A particle in a wavy disc with the harmonics 1 and 4

A hard wall follows (1.5ρ cos t, ρ sin t), with ρ = 1 + 0.3 cos t + 0.1 cos 4t. Bound the lowest eigenvalue λ of the continuum −∇² inside.

Bounds, including those on the sums u and v, are rounded outwards (lower ones down, upper ones up). Percentages come from the printed bounds.

The area is 1.575π, so Faber–Krahn gives λ ≥ 3.671. In polar coordinates, these two sums solve −∇²ψ = k²ψ exactly, for k = 1.94 and 2.06:

u = J₀(1.94r) + 0.57 J₁(1.94r) cos θ + 0.51 J₂(1.94r) cos 2θ + 0.15 J₃(1.94r) cos 3θ + 1.5 J₄(1.94r) cos 4θ
v = J₀(2.06r) + 0.8 J₁(2.06r) cos θ + 0.29 J₂(2.06r) cos 2θ + 0.41 J₃(2.06r) cos 3θ + 0.73 J₄(2.06r) cos 4θ

Along the part of the wall that symmetry doesn't repeat, with each term rounded to four decimals and left out if that gives zero:

t | r, θ | u on the wall | v on the wall
0° | 2.100, 0.0° | −0.3912 − 0.0534 + 0.1761 + 0.0649 + 0.4381 = 0.2345 | −0.3564 − 0.1441 + 0.0792 + 0.1774 + 0.2387 = −0.0052
15° | 1.972, 10.1° | −0.4028 + 0.0014 + 0.1933 + 0.0543 + 0.2904 = 0.1366 | −0.3923 − 0.0704 + 0.0948 + 0.1529 + 0.1611 = −0.0539
30° | 1.684, 21.1° | −0.3368 + 0.1246 + 0.1817 + 0.0240 + 0.0257 = 0.0192 | −0.3757 + 0.1123 + 0.0995 + 0.0709 + 0.0147 = −0.0783
45° | 1.418, 33.7° | −0.1643 + 0.2020 + 0.0930 − 0.0076 − 0.1064 = 0.0167 | −0.2319 + 0.2451 + 0.0540 − 0.0232 − 0.0625 = −0.0185
60° | 1.260, 49.1° | −0.0206 + 0.1904 − 0.0319 − 0.0261 − 0.0985 = 0.0133 | −0.0949 + 0.2472 − 0.0190 − 0.0809 − 0.0585 = −0.0061
75° | 1.174, 68.1° | 0.0678 + 0.1156 − 0.1509 − 0.0241 + 0.0034 = 0.0118 | −0.0069 + 0.1540 − 0.0908 − 0.0753 + 0.0020 = −0.0170
90° | 1.100, 90.0° | 0.1473 − 0.1947 + 0.0642 = 0.0168 | 0.0740 − 0.1182 + 0.0385 = −0.0057
105° | 1.012, 111.9° | 0.2448 − 0.1230 − 0.1269 + 0.0168 + 0.0020 = 0.0137 | 0.1750 − 0.1700 − 0.0778 + 0.0534 + 0.0012 = −0.0182
120° | 0.917, 130.9° | 0.3528 − 0.2168 − 0.0219 + 0.0121 − 0.0319 = 0.0943 | 0.2888 − 0.3045 − 0.0136 + 0.0385 − 0.0193 = −0.0101
135° | 0.877, 146.3° | 0.3973 − 0.2740 + 0.0553 + 0.0025 − 0.0199 = 0.1612 | 0.3363 − 0.3871 + 0.0343 + 0.0078 − 0.0121 = −0.0208
150° | 0.961, 158.9° | 0.3029 − 0.3095 + 0.1216 − 0.0073 + 0.0040 = 0.1117 | 0.2360 − 0.4315 + 0.0749 − 0.0233 + 0.0024 = −0.1415
165° | 1.119, 169.9° | 0.1267 − 0.3142 + 0.1862 − 0.0203 + 0.0518 = 0.0302 | 0.0529 − 0.4245 + 0.1129 − 0.0640 + 0.0311 = −0.2916
180° | 1.200, 180.0° | 0.0405 − 0.3048 + 0.2136 − 0.0278 + 0.0869 = 0.0084 | −0.0344 − 0.4031 + 0.1282 − 0.0867 + 0.0519 = −0.3441

A fine grid with a bound on the second derivative proves u ≥ 0.0081 and v ≤ −0.0024 on the whole wall. As v(0) = 1, a nodal domain of v lies inside, so λ ≤ 2.06² = 4.2436. If u were negative somewhere inside, that nodal domain would have the level 1.94², and so by Faber–Krahn an area of at least 1.536π. For r ≤ 0.25, |Jₘ(x)| ≤ (x/2)ᵐ/m! gives u ≥ J₀(0.485) − 0.154 > 0. The remaining area 1.5125π is too small. So u is positive, and by Barta λ ≥ 1.94² = 3.7636. Linear programs for the coefficients, which must leave a margin for the gaps in the grid, give:

highest order | lower | upper | gap/upper | time
0 | 1.31 | none found | – | 0.2 s
1 | 1.98 | 4.93 | 60% | 0.3 s
2 | 3.03 | 4.76 | 36% | 0.4 s
4 | 3.81 | 4.23 | 9.9% | 0.6 s
7 | 3.94 | 4.12 | 4.4% | 0.9 s
11 | 3.981 | 4.081 | 2.5% | 1.4 s
17 | 3.987 | 4.075 | 2.2% | 2.0 s

The best lower bound, 3.987, beats Faber–Krahn by 8.6%.